Error bounds on the π population of N12 in tetracyanoquinodimethane

Tetracyanoquinodimethane, C₁₂H₄N₄, has the SMILES N#CC(C#N)=C1C=CC(=C(C#N)C#N)C=C1, whose order numbers its heavy atoms. It is held planar, with these (y, z) in Å and their images under y → −y and z → −z: N1 (−2.21, 4.17), C2 (−1.21, 3.57), C3 (0, 2.82), C6 (0, 1.43), C7 (1.24, 0.68). Hydrogens lie on the outer bisectors, with C–H = 1.09 Å. Ĥ is the Coulomb Hamiltonian of 6 of its 16 valence π electrons (98 electrons in all are frozen) in 11 orbitals: π₆² π₇² π₈² of Hartree–Fock (RHF) in 6-31G, and the 8 virtual π combinations closest to the STO-3G space. Its rounded integrals define a finite-basis problem, not the continuum one. Energies are in mEh, with totals counted from E(RHF) = −674.164 Eh. The Fock levels are π₆ −448 (18% each on C6 and C9), π₇ −435, π₈ −340 (21% each on C10 and C3), π₉ −28 (16% each on C10 and C3), π₁₀ 146 (25% each on C6 and C9), π₁₁ 178, π₁₂ 253, π₁₃ 254, π₁₄ 308, π₁₅ 394 (13% each on C10 and C3) and π₁₆ 431 (11% each on C6 and C9). Percentages are uncertified weights of orbitals on atoms and, below, of vectors in excitations i → a of the RHF determinant (only the largest are listed).

ψ is the lowest of 2335 ¹Ag states (in D₂h), and A is the π population of N12, the number of electrons in its atomic orbital, averaged over its D₂h images. Operators are projected on these states. Atomic orbitals are the valence STO-3G functions, projected on all valence π orbitals, inactive ones included, and Löwdin-orthogonalized. Enclose ⟨A⟩ in ψ from the means E, a and standard deviations σ, Δ of Ĥ, A in trial states φ: the normalized Møller–Plesset wavefunctions through a given order. A sharp floor under the second level may be used. Bounds are rounded outwards. Widths are taken from the printed bounds; other table entries, intermediate steps and diagnostics use unrounded values.

As an exception, ratios quoted in the text come from the printed numbers. Bounds on sin θ are rounded up, and the worst-case cos θ down.

The one-electron matrix of A has the rounded eigenvalues 0 (×7), 0.1176, 0.1182, 0.1676, 0.2023, and the frozen electrons add 0.7885. Filling the unrounded ones from either end with 3 pairs gives A₋ = 0.788 ≤ A ≤ A₊ = 1.765. Shell by shell, RHF gives 0.78854 (frozen electrons) + 2×0.07874 (π₆) + 2×0.00083 (π₇) + 2×0.06803 (π₈) ≈ 1.0837. The determinant's Δ² = 2×0.0622² (π₆ → π₁₄) + 2×0.0614² (π₆ → π₉) + 2×0.0613² (π₈ → π₁₅) + 2×0.0549² (π₈ → π₁₀) + 2×0.0457² (π₆ → π₁₆) + … ≈ 0.182², and its σ² = 203² is 16% π₇² → π₁₁², 8.4% π₆ π₈ → π₉ π₁₀ and 7.0% π₇ π₈ → π₁₁ π₁₄. The second ¹Ag level (37% π₈² → π₉²), rounded down, is β = 160. A verified Cholesky factorization of Ĥ − β plus a rank-one term proves that only ψ lies below it (this step needs the whole matrix, and is not timed below).

Write ψ = φ cos θ + χ sin θ, with χ ⊥ φ. Any admixture of levels above β adds to the spread of φ's energy, so (Temple, Eckart) tan θ ≤ σ/(β − E), which for order 1 is 73.44/(160 + 45.5): at worst, sin θ = 0.337 and cos θ = 0.9415. If B ⪰ 0 has mean b in φ, Cauchy–Schwarz gives ⟨B⟩ ≥ ⟨ψ|B|φ⟩²/b ≥ (b cos θ − Δ sin θ)²/b for a positive bracket (Weinhold). Here a = 1.0819 and Δ = 0.1728. For B = A − 0.788 the bracket is 0.2939×0.9415 − 0.1728×0.337 = 0.2185, so ⟨A⟩ ≥ 0.788 + 0.2185²/0.2939 ≈ 0.950. For B = 1.765 − A the bracket is 0.6831×0.9415 − 0.1728×0.337 = 0.5849, so ⟨A⟩ ≤ 1.765 − 0.5849²/0.6831 ≈ 1.27.

The same steps for each trial state, with the milliseconds taken to find it, give:
φ | dimension | ms | E | σ | a | Δ | sin θ ≤ | lower | upper
RHF | 1 | <0.1 | 0.0 | 203 | 1.0837 | 0.182 | 0.786 | 0.793 | 1.652
order 1 | 92 | 4 | −45.5 | 73.4 | 1.0819 | 0.173 | 0.337 | 0.950 | 1.264
order 2 | 1261 | 7 | −52.0 | 33.8 | 1.0791 | 0.171 | 0.158 | 1.021 | 1.149
order 3 | 2335 | 10 | −53.5 | 18.1 | 1.0774 | 0.170 | 0.0845 | 1.047 | 1.111
order 4 | 2335 | 13 | −54.0 | 10.3 | 1.0764 | 0.170 | 0.0481 | 1.059 | 1.095
order 6 | 2335 | 20 | −54.2 | 3.56 | 1.0756 | 0.169 | 0.0167 | 1.069 | 1.082
order 8 | 2335 | 26 | −54.2 | 1.24 | 1.0754 | 0.169 | 0.00579 | 1.0734 | 1.0774

The RHF value, 1.08375, is first excluded by order 6, and order 8 proves that correlation in this space lowers ⟨A⟩ by 0.0063 to 0.0104. The width at order 8 is 47% of 0.00843, the distance from RHF's 1.08375 to the uncertified true 1.07532.

Diagonalization (uncertified) gives E₀ = −54.20 and ⟨A⟩ = 1.07532, and locates the slack. For some of the trial states, the table compares the bound on sin θ that an exact E₀ would allow with the true value, and then shows what the error χ is made of and how much it changes ⟨A⟩:
φ | E − E₀ | Eckart's √((E − E₀)/(β − E₀)) | true sin θ | χ | unsigned cosine of χ and (A − a)φ | linear term, sin 2θ ⟨χ, Aφ⟩ | ⟨A⟩ − a
order 1 | 8.7 | 0.21 | 0.14 | 79% doubles | 0.12 | −0.0059 | −0.0066
order 2 | 2.2 | 0.11 | 0.079 | 76% doubles | 0.13 | −0.0036 | −0.0038
order 3 | 0.69 | 0.057 | 0.046 | 72% doubles | 0.13 | −0.0020 | −0.0021
order 4 | 0.23 | 0.034 | 0.028 | 70% doubles | 0.11 | −0.0011 | −0.0011
order 6 | 0.029 | 0.012 | 0.0097 | 65% doubles | 0.094 | −0.00031 | −0.00031

At order 2, the bound on sin θ is 2.0 times the truth: it allows for an error only 214 above E₀, while the root-mean-square excitation is 427. For order 2, (A − a)φ is 94% singles and χ mainly doubles, and taking the two as parallel overstates the linear term 7.7-fold.

With order 8's sin θ ≤ 0.00579, the same quantity at some other places (* averaged over equivalent places) is bounded too:
place | range | RHF | a | Δ | lower | upper
C2* | [0.897, 1.738] | 0.9564 | 0.9563 | 0.0853 | 0.9553 | 0.9574
C3* | [0.55, 2] | 1.1123 | 1.1010 | 0.298 | 1.0975 | 1.1045
C6* | [0.44, 2] | 0.8686 | 0.8878 | 0.310 | 0.8842 | 0.8915
C7* | [0.31, 1.81] | 0.9694 | 0.9739 | 0.116 | 0.9725 | 0.9753

This proves the order C6 < C2 < C7 < N12 < C3.